Bounds on the hydrogen-migration energies of HNP⁺

HNP⁺ lies in the yz plane, with z pointing from N to P and H on the +y side. The geometries, and the symmetries whose lowest states are wanted, are (each labelled in its own group):
∠HNP | N–H | N–P | state | configuration
50° | 1.79 Å | 1.56 Å | ¹A′ in Cs | 6a′² 7a′² 8a′² 9a′² 2a″²
70° | 1.15 Å | 1.55 Å | ¹A′ in Cs | 6a′² 7a′² 8a′² 9a′² 2a″²
90° | 1.07 Å | 1.53 Å | ¹A′ in Cs | 6a′² 7a′² 8a′² 9a′² 2a″²
180° | 1.02 Å | 1.47 Å | ¹A₁ in C₂v | 5σ² 6σ² 7σ² 2π⁴

At each geometry Ĥ is the Coulomb Hamiltonian of 10 electrons (12 more are frozen) in 9 orbitals: the highest occupied orbitals of restricted Hartree–Fock in cc-pVTZ, and the virtual combinations that complete the STO-3G space by largest overlap. Its rounded integrals define a finite-basis problem, not the continuum one. Bound the energy differences, in mEh, from k Lanczos steps on each Hartree–Fock (HF) determinant. Bounds are rounded outwards. Widths are taken from the printed bounds; other table entries, intermediate steps and diagnostics use unrounded values.

As exceptions, Ritz differences, bounds on differences and percentages based on them come from bounds that are already rounded. The percentage after “at least” is rounded down.

Count each spectrum from its own HF energy (−395.500 Eh at 180°), so that the first Lanczos element is a₁ = 0. Later diagonal elements are a_k, and off-diagonal ones b_k. β is the second level rounded down, proved by an untimed Cholesky factorization of the whole matrix with its lowest state lifted. Percentages are the largest uncertified weights of excitations.
∠HNP | HF energy | states | second level | β | largest part of b₁² | b₁ | a₂ | b₂
50° | 136.37199 | 2744 | 64% 9a′ → 10a′ | 42 | 8.1% 2a″² → 3a″² | 398.13 | 1586.33 | 826.27
70° | 89.78871 | 2744 | 83% 9a′ → 10a′ | 87 | 11% 8a′ 2a″ → 10a′ 3a″ | 443.85 | 1767.04 | 869.75
90° | 62.05804 | 2744 | 79% 9a′ → 10a′ | 75 | 9.2% 2a″² → 3a″² | 438.62 | 1831.08 | 913.87
180° | 0 | 1436 | 92% 2π → 3π | 156 | 30% 2π² → 3π² | 452.53 | 1942.93 | 1023.27

The lowest Ritz value U is an upper bound, and Temple's U − σ²/(β − U) a lower one. Lehmann's, the best from the same moments, is the lowest level after adding the diagonal element that makes β an eigenvalue. Take k = 2. At 180°, U = 1942.93/2 − √(1942.93²/4 + 452.53²) ≈ −100.23, with the residual σ = 1023.27×100.23/√(452.53² + 100.23²) = 221.28, so Temple gives −100.23 − 221.28²/256.23 ≈ −291.4. Lehmann's extra element is 156 + 1023.27²/(1942.93 − 156 + 452.53²/156) = 493.8, which gives −255.6. At 50°, U = 1586.33/2 − √(1586.33²/4 + 398.13²) ≈ −94.31, with the residual σ = 826.27×94.31/√(398.13² + 94.31²) = 190.46, so Temple gives −94.31 − 190.46²/136.31 ≈ −360.5. Lehmann's extra element is 42 + 826.27²/(1586.33 − 42 + 398.13²/42) = 170.4, which gives −316.6.

To enclose the difference between 50° and 180° (uncertified, 137.2), start from that of the HF energies, add a bound on the first one's correlation energy, and subtract the opposite bound on the second's. The correlation energies shown use Lehmann's bound:
k | ms | correlation, 180° | correlation, 50° | Ritz difference (no bound) | Temple | Lehmann | width/difference
1 | 6 | [−1312.8, 0] | [−3774.1, 0] | 136.4 | [−3637.8, 1449.2] | [−3637.8, 1449.2] | 37
2 | 11 | [−255.6, −100.2] | [−316.6, −94.3] | 142.3 | [−124.0, 333.5] | [−80.1, 297.7] | 2.8
3 | 16 | [−161.8, −117.1] | [−165.9, −111.1] | 142.37 | [65.0, 209.8] | [87.5, 187.1] | 0.73
4 | 19 | [−139.6, −122.8] | [−139.4, −116.9] | 142.27 | [99.8, 171.9] | [119.7, 159.1] | 0.29
6 | 26 | [−128.6, −126.0] | [−129.2, −122.8] | 139.57 | [118.0, 144.2] | [133.1, 142.2] | 0.066
8 | 32 | [−127.11, −126.70] | [−127.4, −125.1] | 137.97 | [127.97, 138.81] | [135.67, 138.39] | 0.020
10 | 39 | [−126.913, −126.846] | [−126.45, −125.84] | 137.38 | [135.677, 137.517] | [136.767, 137.445] | 0.0049
12 | 45 | [−126.872, −126.863] | [−126.16, −126.01] | 137.22 | [136.854, 137.241] | [137.074, 137.234] | 0.0012

Against the uncertified −126.86 and −126.08, the printed upper bounds at k = 4 are off by 4.06 and 9.18, which cancel to 5.12 in their difference. In the enclosure they add, along with Lehmann's 12.74 and 13.32, to 39.3 before its own rounding. The first row to prove that 50° lies above 180° is k = 3. Correlation within this space raises the difference by at least 0.51%.

∠HNP | largest weights (uncertified) | correlation, k = 12 | above 180° | kJ/mol | CCSD(T), kJ/mol
50° | 85% RHF and 1.6% 9a′ 2a″ → 10a′ 3a″ | [−126.16, −126.01] | [137.074, 137.234] | [359.88, 360.31] | 354
70° | 91% RHF and 2.2% 2a″² → 3a″² | [−127.664, −127.650] | [88.987, 89.011] | [233.63, 233.70] | 221.1
90° | 90% RHF and 2.2% 2a″² → 3a″² | [−124.535, −124.472] | [64.386, 64.459] | [169.04, 169.24] | 155.7
180° | 91% RHF and 5.0% 2π² → 3π² | [−126.872, −126.863] | 0 | 0 | 0

No other symmetry of the same spin in this space falls below these bounds. So in this model any path from 180° through the 50° geometry climbs at least 359.88 kJ/mol; other paths are not bounded. The last column, uncertified, correlates the valence electrons in all of cc-pVTZ. It puts 50° 1.7% below the middle of its interval.